Sums of squares for the gap of a qutrit chain with a matrix-product ground state

On an infinite chain with the states |0⟩, |1⟩, |2⟩, Ω has amplitudes ⋯A(s₁)A(s₂)⋯, where
A(0) = [[0,1,1], [1,0,0], [−1,0,0]]
A(1) = [[0,1,−1], [−1,0,0], [−1,0,0]]
A(2) = [[1,0,0], [0,1,−1], [0,−1,1]]
In H = Σhᵢ, each h = 2P₁ + P₂ + P₃ + 3P₄ + 3P₅ + 3P₆ acts on 3 adjacent sites. The P's project on the spans of these orthogonal vectors (squared norms in brackets):
P₁: φ₁ = |000⟩ (1); φ₂ = |002⟩ (1); φ₃ = |111⟩ (1); φ₄ = |211⟩ (1)
P₂: φ₅ = |001⟩ + |202⟩ (2); φ₆ = |010⟩ − 2|022⟩ + |100⟩ (6); φ₇ = 3|001⟩ − |010⟩ − 2|022⟩ − 3|100⟩ − 3|202⟩ + 4|220⟩ (48); φ₈ = 27|001⟩ + 31|010⟩ + 30|022⟩ + 29|100⟩ − 27|202⟩ + 4|220⟩ (4176)
P₃: φ₉ = |011⟩ + |212⟩ (2); φ₁₀ = |101⟩ + |110⟩ − 2|221⟩ (6); φ₁₁ = 3|011⟩ − |101⟩ − 3|110⟩ + 4|122⟩ − 3|212⟩ − 2|221⟩ (48); φ₁₂ = 27|011⟩ + 31|101⟩ + 29|110⟩ + 4|122⟩ − 27|212⟩ + 30|221⟩ (4176)
P₄: φ₁₃ = |012⟩ − |201⟩ (2); φ₁₄ = |102⟩ − |210⟩ (2); φ₁₅ = |012⟩ − 4|021⟩ + |102⟩ + |201⟩ + |210⟩ (20); φ₁₆ = 31|012⟩ + 36|021⟩ + 41|102⟩ + 31|201⟩ + 41|210⟩ − 40|222⟩ (8180)
P₅: φ₁₇ = 2|020⟩ − |200⟩ (5)
P₆: φ₁₈ = |112⟩ − 2|121⟩ (5)
Bound the bulk gap Δ.

All bounds are rounded outwards (lower ones down, upper ones up). The percentage width comes from the printed bounds, as does the percentage after “at least”, which is rounded down.

The entries of A(s₁)A(s₂)A(s₃) give the 3-site states that occur in Ω:
(1,1): −2|012⟩ + 2|102⟩ + 4|120⟩ − 2|201⟩ + 2|210⟩ + |222⟩
(1,2): −2|010⟩ − 2|011⟩ + 2|100⟩ + 2|101⟩ + 4|122⟩ + 2|212⟩ + |220⟩ + |221⟩
(1,3): −2|010⟩ + 2|011⟩ + 2|100⟩ − 2|101⟩ − 4|122⟩ − 2|212⟩ + |220⟩ − |221⟩
(2,1): −2|001⟩ + 2|010⟩ + |022⟩ + 2|101⟩ − 2|110⟩ − |122⟩ + 2|202⟩ + 4|220⟩
(2,2): 2|012⟩ + |020⟩ + |021⟩ − 2|112⟩ − |120⟩ − |121⟩ + 2|200⟩ + 2|201⟩ + 4|222⟩
(2,3): −2|012⟩ + |020⟩ − |021⟩ + 2|112⟩ − |120⟩ + |121⟩ + 2|200⟩ − 2|201⟩ − 4|222⟩
(3,1): 2|001⟩ − 2|010⟩ − |022⟩ + 2|101⟩ − 2|110⟩ − |122⟩ − 2|202⟩ − 4|220⟩
(3,2): −2|012⟩ − |020⟩ − |021⟩ − 2|112⟩ − |120⟩ − |121⟩ − 2|200⟩ − 2|201⟩ − 4|222⟩
(3,3): 2|012⟩ − |020⟩ + |021⟩ + 2|112⟩ − |120⟩ + |121⟩ − 2|200⟩ + 2|201⟩ + 4|222⟩
They span 9 of 27 dimensions. Products of length 2 span all 3×3 matrices and 3 sites have exactly 9 zero-energy states. So on any longer stretch those differ only by their end indices, and Ω is the infinite chain's only one.

The transfer map E(X) = ΣA(s)XA(s)ᵀ is [[1,2,0,0,2], [2,1,−1,−1,1], [0,−1,1,1,−1], [0,−1,1,1,−1], [2,1,−1,−1,1]] on X₁₁,X₂₂,X₂₃,X₃₂,X₃₃ and [[1,−1,0,2], [−1,1,−2,0], [0,2,1,−1], [−2,0,−1,1]] on X₁₂,X₁₃,X₂₁,X₃₁. From x²(x² − 2x + 4)²(x³ − 5x² − 4x + 16) = 0 its top eigenvalue is λ = 5.176, with left eigenvector L = [[1,0,0], [0,1.044,−0.6575], [0,−0.6575,1.044]] and right R = [[1,0,0], [0,1.044,−0.6575], [0,−0.6575,1.044]]. The next in modulus is 2.00e^(±0.33πi), so the correlation length is 1.05.

Upper bound. Superpose, with phases zˣ = e^(ikx), the states in which site x has B in place of A, where B(0) = 2e₁₁, B(1) = 0, B(2) = e₁₂ − e₁₃ in matrix units eᵢⱼ. A term of H feels only the copies with B under it, and each φ with N ≠ 0 contributes (from unrounded λ, L and R, here and below):
φ | N = ⟨φ|BAA + zABA + z²AAB⟩ | weight × tr(N†LNR)/‖φ‖²
φ₁ | 2ze₂₂ + 2ze₂₃ − 2ze₃₂ − 2ze₃₃ | 21.0385
φ₂ | 2ze₂₁ − 2ze₃₁ | 27.2214
φ₅ | (−2+2z)e₁₁ + (2z+2z²)e₂₂ + (−2z−2z²)e₂₃ + (−2z−2z²)e₃₂ + (2z+2z²)e₃₃ | 50.3129 + 42.3129 cos k
φ₆ | (−6z−2z²)e₂₂ + (2z+2z²)e₂₃ + (2z+2z²)e₃₂ + (−6z−2z²)e₃₃ | 38.9923 + 30.8753 cos k
φ₇ | (−10+2z)e₁₁ + (8z−8z²)e₂₂ + (4z+8z²)e₂₃ + (4z+8z²)e₃₂ + (8z−8z²)e₃₃ | 19.0171 − 8.55215 cos k
φ₈ | (38−46z)e₁₁ + (56z−24z²)e₂₂ + (−172z+24z²)e₂₃ + (−172z+24z²)e₃₂ + (56z−24z²)e₃₃ | 38.9629 − 16.0086 cos k
φ₁₀ | −2ze₂₂ + 2ze₂₃ − 2ze₃₂ + 2ze₃₃ | 1.75321
φ₁₁ | (−6z−4z²)e₂₂ + (6z+4z²)e₂₃ + (−6z−4z²)e₃₂ + (6z+4z²)e₃₃ | 2.84896 + 2.62981 cos k
φ₁₂ | (−70z−4z²)e₂₂ + (70z+4z²)e₂₃ + (−70z−4z²)e₃₂ + (70z+4z²)e₃₃ | 3.09582 + 0.352657 cos k
φ₁₃ | (2−2z−2z²)e₁₂ + (−2+2z+2z²)e₁₃ | 61.2482 − 40.8321 cos 2k
φ₁₄ | 2z²e₁₂ − 2z²e₁₃ − 2ze₂₁ − 2ze₃₁ | 25.0533
φ₁₅ | (−2+2z)e₁₂ + (2−2z)e₁₃ − 2ze₂₁ − 2ze₃₁ | 4.54693 − 4.08321 cos k
φ₁₆ | (98−18z−20z²)e₁₂ + (−98+18z+20z²)e₁₃ − 82ze₂₁ − 82ze₃₁ | 14.7945 − 3.50418 cos k − 4.89187 cos 2k
φ₁₇ | (2−2z)e₁₂ + (2−2z)e₁₃ + 4ze₂₁ − 4ze₃₁ | 36.3755 − 3.70975 cos k
The sum 345.26 + 40.313 cos k − 45.724 cos 2k, over λ³tr(LR) = 560.62, is the energy per site: 0.6926 at k = π/3. Copies 0,1,2,3 sites apart overlap by 0.354, 0.0998, −0.0385, −0.0298, and the Fourier sum of all overlaps is the squared norm per site, 0.5637. So Δ ≤ 1.23. The single mode Σₓe^(ikx)(Oₓ − ⟨O⟩)Ω with O = |0⟩⟨2| and k = 0 gives 1.98. Optimizing B on 1, 2, 3, 4 sites (18, 54, 162, 486 parameters, 2 s) gives Δ ≤ 1.20, 1.03, 1.01, 0.989 at k = 7π/24, 0, 0, 0.

A short certificate, checked exactly, is M = 0.29{h₁,h₂} + 0.42{h₂,h₃} + 0.29{h₃,h₄} + 0.5{h₁,h₃} + 0.5{h₂,h₄} + {h₁,h₄} + ΣᵢΣ_P aᵢ(P) g(P) Pᵢ ≥ 0, where h = Σg(P) P:
P | g | a₁, a₂, a₃, a₄ | g − Σa
P₁ | 2 | 0.35, 0.5, 0.48, 0.35 | 0.32
P₂ | 1 | −0.02, 0.17, 0.4, 0.13 | 0.32
P₃ | 1 | 0.12, 0.4, 0.17, −0.01 | 0.32
P₄ | 3 | 0.65, 0.7, 0.69, 0.64 | 0.32
P₅ | 3 | 0.5, 0.7, 0.9, 0.58 | 0.32
P₆ | 3 | 0.6, 0.92, 0.7, 0.46 | 0.32
The anticommutators have total weight 1 at each distance up to 3, as in H², and farther terms commute and have products ≥ 0. So the translates of M add up to at most H² − 0.32H, and Δ ≥ 0.32.

Lower bounds. Let εₘ be the least nonzero level of m consecutive terms with open ends. Terms more than 2 apart commute, so their products are ≥ 0, and ‖h‖ ≤ 3. Squaring the block and adding its translates, as Knabe did, then gives Δ ≥ (mεₘ − 2² × 3)/(m − 2), which no length below makes positive. More flexibly, a semidefinite program makes Σᵢⱼhᵢhⱼ/(m − |i − j|) − γΣhᵢ/m + Y⊗1 − 1⊗Y ≥ 0 on the block, where Y acts on the excited states of m − 1 terms, within each class of strings that they connect. Over all translates Y cancels and only distant products are missing, so H² ≥ γH and Δ ≥ γ.
m | largest matrix | εₘ ≥ | unknowns in Y | γ | seconds
3 | 51 | 0.5131 | 452 | 0.121 | 0.2
4 | 141 | 0.6001 | 4202 | 0.847 | 17
5 | 393 | 0.6763 | – | not run | 0.3

What mattered at m = 3. Each version of that inequality is limited by a worst block state (uncertified), whose products at distance 0, 1, … add up to about the best γ, in units of its energy.
version | % of its energy in the leading parts of h | products by distance | γ
Y = 0 | P₂: 27, P₃: 27, P₄: 22, P₅: 9, the rest: 15 | 1.877, −0.659, −2.024 | none
full | P₂: 32, P₃: 32, P₄: 18, P₅: 6, the rest: 12 | 1.686, −0.635, −0.930 | 0.121
The best trial state puts 3, 33, 33, 23, 4, 4% of its energy in P₁, P₂, P₃, P₄, P₅, P₆.

So 0.847 ≤ Δ ≤ 0.989, a width of 14% of the upper bound. The level ε₅ ≤ 0.6764, with 14, 23, 26, 23, 14% of its energy on successive terms, lies at least 20% below Δ: the ends put it inside the bulk gap. A ring of 9 sites has gap 0.985 (uncertified).